32 particles with the Coulomb repulsion 1/r in a periodic 2D cell

32 identical classical particles lie in a periodic cell of area 32, which is a square. They and their images interact by v(r) = 1/r, in a uniform neutralizing background. Enclose e₀, the least value of the energy per particle e.

Bounds, including those on the frustration, are rounded outwards (lower ones down, upper ones up) after allowing for numerical error, which can move even a round value. Gaps come from the printed bounds.

The edges are 5.657, 5.657, and the wave exp(2πik·x) with indices (n₁ n₂) has k² = q/32, where q = n₁² + n₂². Take Ewald's split v = s + w with s = erfc(√π r)/r, and let a hat denote the Fourier transform. Then e = b + ½ Σ s(r) + ½ Σ m ŵ(k). The first sum is over a particle's partners and images, averaged over particles, and the second over k ≠ 0, with m = |Σ exp(2πik·x)|²/1024. The constant is b = [−ŝ(0) − w(0)]/2 = −2. Both sums are nonnegative, so e₀ ≥ −2.0001.

A Bravais lattice fits if its reciprocal basis has integer indices with determinant ±32. The best found are:
basis | q | first three r (partners) | ½ Σ s | ½ Σ m ŵ | e, at most
(4 −4) (2 6) | 32, 40 | 1 (2), 1.118 (4), 1.803 (4) | 0.02127 | 0.02127 | −1.95746
(4 −4) (5 3) | 32, 34 | 1 (2), 1.031 (2), 1.25 (2) | 0.023091 | 0.023091 | −1.95381
(4 4) (4 −4) | 32, 32 | 1 (4), 1.414 (4), 2 (4) | 0.024934 | 0.024934 | −1.95013
(5 −2) (1 6) | 29, 37 | 0.952 (2), 1.075 (2), 1.275 (2) | 0.0256 | 0.0256 | −1.9488
None of 304 numerical descents beats the first.

Following Delsarte and Yudin, move a function g(x) = Σ g_k cos(2πk·x)/32 from the first sum to the second. Both stay nonnegative if g lies below s summed over images and g_k ≥ −ŵ(k), and the bound rises by [g₀ − g(0)]/2. Linear programs find g, and Taylor bounds on boxes prove the inequality. Gaps are relative to the 0.0425 between b and the upper bound. Unused waves have g_k = 0, so their ½ Σ m ŵ is dropped, which is listed for the best trial on the same scale. The relaxed (dual) optimum can give an unused wave an impossible m ≤ −0.002, and the first with k² < 5.5 is named.
q up to | waves | lower bound | gap | dropped | violated | seconds
10 | 36 | −1.9951 | 89% | 50% | m(3 2) = −0.51 | 0.1
20 | 68 | −1.9826 | 59% | 50% | m(4 3) = −0.20 | 0.2
34 | 108 | −1.9802 | 54% | 21% | m(6 3) = −0.13 | 0.4
68 | 220 | −1.96048 | 7.1% | under 0.1% | m(6 6) = −0.22 | 0.4
106 | 340 | −1.95990 | 5.7% | under 0.1% | m(11 0) = −0.038 | 0.7
160 | 504 | −1.95988 | 5.7% | under 0.1% | m(10 8) = −0.0073 | 0.8
So −1.95988 ≤ e₀ ≤ −1.95746.

Some waves of the best certificate, with m averaged over those related by symmetry (uncertified; 0 means zero within the solvers' tolerance):
indices | number | q | k | ŵ | ŵ + g_k | m, relaxed | m, trial
(1 0) | 4 | 1 | 0.177 | 3.72 | 3.75 | 0 | 0
(1 1) | 4 | 2 | 0.250 | 2.12 | 2.15 | 0 | 0
(2 0) | 4 | 4 | 0.354 | 1.06 | 1.07 | 0 | 0
(3 3) | 4 | 18 | 0.750 | 0.0801 | 0.0569 | 0 | 0
(4 2) | 8 | 20 | 0.791 | 0.0601 | 0.0376 | 0 | 0
(4 3) | 8 | 25 | 0.884 | 0.0302 | 0.0115 | 0 | 0
(5 0) | 4 | 25 | 0.884 | 0.0302 | 0.0118 | 0 | 0
(5 1) | 8 | 26 | 0.901 | 0.0265 | 0.00890 | 0 | 0
(5 2) | 8 | 29 | 0.952 | 0.0179 | 0.0034 | 0 | 0
(4 4) | 4 | 32 | 1.000 | 0.0122 | 0.00048 | 0 | 0.50
(5 3) | 8 | 34 | 1.031 | 0.00948 | 0 | 0.22 | 0
(6 0) | 4 | 36 | 1.061 | 0.00740 | 0 | 0.12 | 0
(6 1) | 8 | 37 | 1.075 | 0.00654 | 0 | 0.21 | 0
(6 2) | 8 | 40 | 1.118 | 0.00454 | 0 | 0.12 | 0.50
(5 4) | 8 | 41 | 1.132 | 0.00402 | 0 | 0.15 | 0
(6 3) | 8 | 45 | 1.186 | 0.00249 | 0.00063 | 0 | 0
(7 0) | 4 | 49 | 1.237 | 0.00155 | 0.0015 | 0 | 0
(5 5) | 4 | 50 | 1.250 | 0.00138 | 0.0013 | 0 | 0
(7 1) | 8 | 50 | 1.250 | 0.00138 | 0.0017 | 0 | 0
(6 4) | 8 | 52 | 1.275 | 0.00110 | 0.0016 | 0 | 0
Over all waves, and from unrounded values, the trial's ½ Σ (ŵ + g_k) m is 24% of the gap, with 20% from (4 4), and its pairs' s − g is the rest.

The infinite triangular crystal has e = −1.960516. This cell provably frustrates it, by between 0.00063 and 0.0031 per particle.